Casimir bounds for V₁₂ as a cuboctahedron

All 12 sites are V⁴⁺ (s = 1/2). H = Σ J Sᵢ·Sⱼ over 24 bonds (model values, cm⁻¹):
J = 60 on the path 1–2–…–12, 1–3, 1–6, 1–7, 2–8, 2–9, 3–5, 4–9, 4–10, 5–11, 6–11, 7–12, 8–12, 10–12
Bound E₀, the lowest of its 4096 energies, by splitting H into solvable pieces.

Bounds are rounded outwards (lower ones down, upper ones up). Gaps, the slack and its shares come from the printed numbers.

If H is a sum of pieces, E₀ is at least the sum of their lowest eigenvalues. S(A) sums the spins on the sites A, so S(A)² = Σ s(s+1) + 2Σ Sᵢ·Sⱼ. Two such spins of sizes a and b, coupled to c (written a ⊗ b → c), have S(A)·S(B) = [c(c+1) − a(a+1) − b(b+1)]/2. Images are under the 48 symmetries generated by (1 2)(4 5)(6 9)(7 8)(10 11), (2 3)(4 9)(5 8)(6 7)(11 12) and (1 6 11 10 9 2)(3 7 5 12 4 8).

Minimizing each bond, E₀ ≥ −24×60×(1/2)×(1/2 + 1) = −1080. That would need S₁·S(2,3,6,7) = −4×0.75 = −3, below its minimum −1.5.

A star is a site with some of its neighbours. A linear program shares the couplings among stars:
  30 S₁·S(2,3,6,7) ≥ −30×(1/2)×(2 + 1) = −45 [12 images]
Pairs in several pieces get their full J: 2×30 = 60 on 1–2 (and pairs equivalent by symmetry). So E₀ ≥ −12×45 = −540. No weights do better: ⟨Sᵢ·Sⱼ⟩ = −0.375 on 1–2, 1–3, 1–6, 1–7, 2–3, 2–8, 2–9, 3–4, 3–5, 4–5, 4–9, 4–10, 5–6, 5–11, 6–7, 6–11, 7–8, 7–12, 8–9, 8–12, 9–10, 10–11, 10–12, 11–12 obeys all such inequalities at this energy. But it makes S(1,2,3)² = 2.25 + 2×(−3×0.375) = 0, below its minimum 0.75.

Adding triangles:
  30 S(1,2,3)² ≥ 30×(1/2)×(3/2) = 22.5 [8 images]
Subtract the squares' s(s+1) terms, 720×0.75 = 540. So E₀ ≥ 8×22.5 − 540 = −360. Bicliques such as S(1,5)·S(3,6) gain nothing.

Any state's mean energy bounds E₀ from above. A collinear state with 2, 5, 7, 10 down frustrates 1–3, 1–6, 3–4, 4–9, 6–11, 8–9, 8–12, 11–12 and gives −16×15 + 8×15 = −120. In a coupled state Sᵢ acts as gᵢS(A) (projection theorem), with g = 1 at first. Joining A to B adds the energy K times the product S(A)·S(B), where K = Σ J gᵢgⱼ over the bonds between them:
  Align S(4,11) to 1: g = 1/2.
  Align S(5,10) to 1: g = 1/2.
  S₇ with S₁₂, 1/2 ⊗ 1/2 → 0: product (0 − 0.75 − 0.75)/2 = −0.75, K = 60, energy −45.
  S₁ with S₆, 1/2 ⊗ 1/2 → 0: product (0 − 0.75 − 0.75)/2 = −0.75, K = 60, energy −45.
  S₂ with S₃, 1/2 ⊗ 1/2 → 0: product (0 − 0.75 − 0.75)/2 = −0.75, K = 60, energy −45.
  S₈ with S₉, 1/2 ⊗ 1/2 → 0: product (0 − 0.75 − 0.75)/2 = −0.75, K = 60, energy −45.
  S(4,11) with S(5,10), 1 ⊗ 1 → 0: product (0 − 2 − 2)/2 = −2, K = 4×60×(1/2)×(1/2) = 60, energy −120.
So E₀ ≤ −4×45 − 120 = −300, with S = 0.

method | certified E₀ | relative gap to −326.69
24 bonds | ≥ −1080.00 | 231%
+ 132 stars | ≥ −540.00 | 65%
+ 8 triangles | ≥ −360.00 | 10%
+ 6 bicliques | ≥ −360.00 | 10%
+ mixtures of S(A)², S(B)², S(A)·S(B) on pairs, ≤ 6 connected sites, stars or bicliques (<0.1 s) | ≥ −360.00 | 10%
SDP, ⟨O†O⟩ ≥ 0 for O linear in the spins (4 moments, <0.1 s) | ≥ −540.01 | 65%
SDP, O quadratic (51 moments, 0.1 s) | ≥ −350.71 | 7.4%
collinear | ≤ −120.00 | 63%
coupled | ≤ −300.00 | 8.2%
diagonalization (blocks ≤ 297, <0.1 s) | −326.70 to −326.69 | 0

Uncertified ⟨Sᵢ·Sⱼ⟩, averaged over images, in the ground state (coupled state in brackets): −0.227 (−0.208) on 1–2. The last split's slack, −326.69 + 360 = 33.31, divides among its pieces by how far their means in that state (from unrounded correlations) exceed their minima:
piece | mean | minimum | share with images
30 S(1,2,3)² | 26.66 | 22.5 | 100%

Diagonalization finds S = 0 for the ground state. It puts other total spins, led by 1, above −303.74, so at least 22.95 cm⁻¹ higher.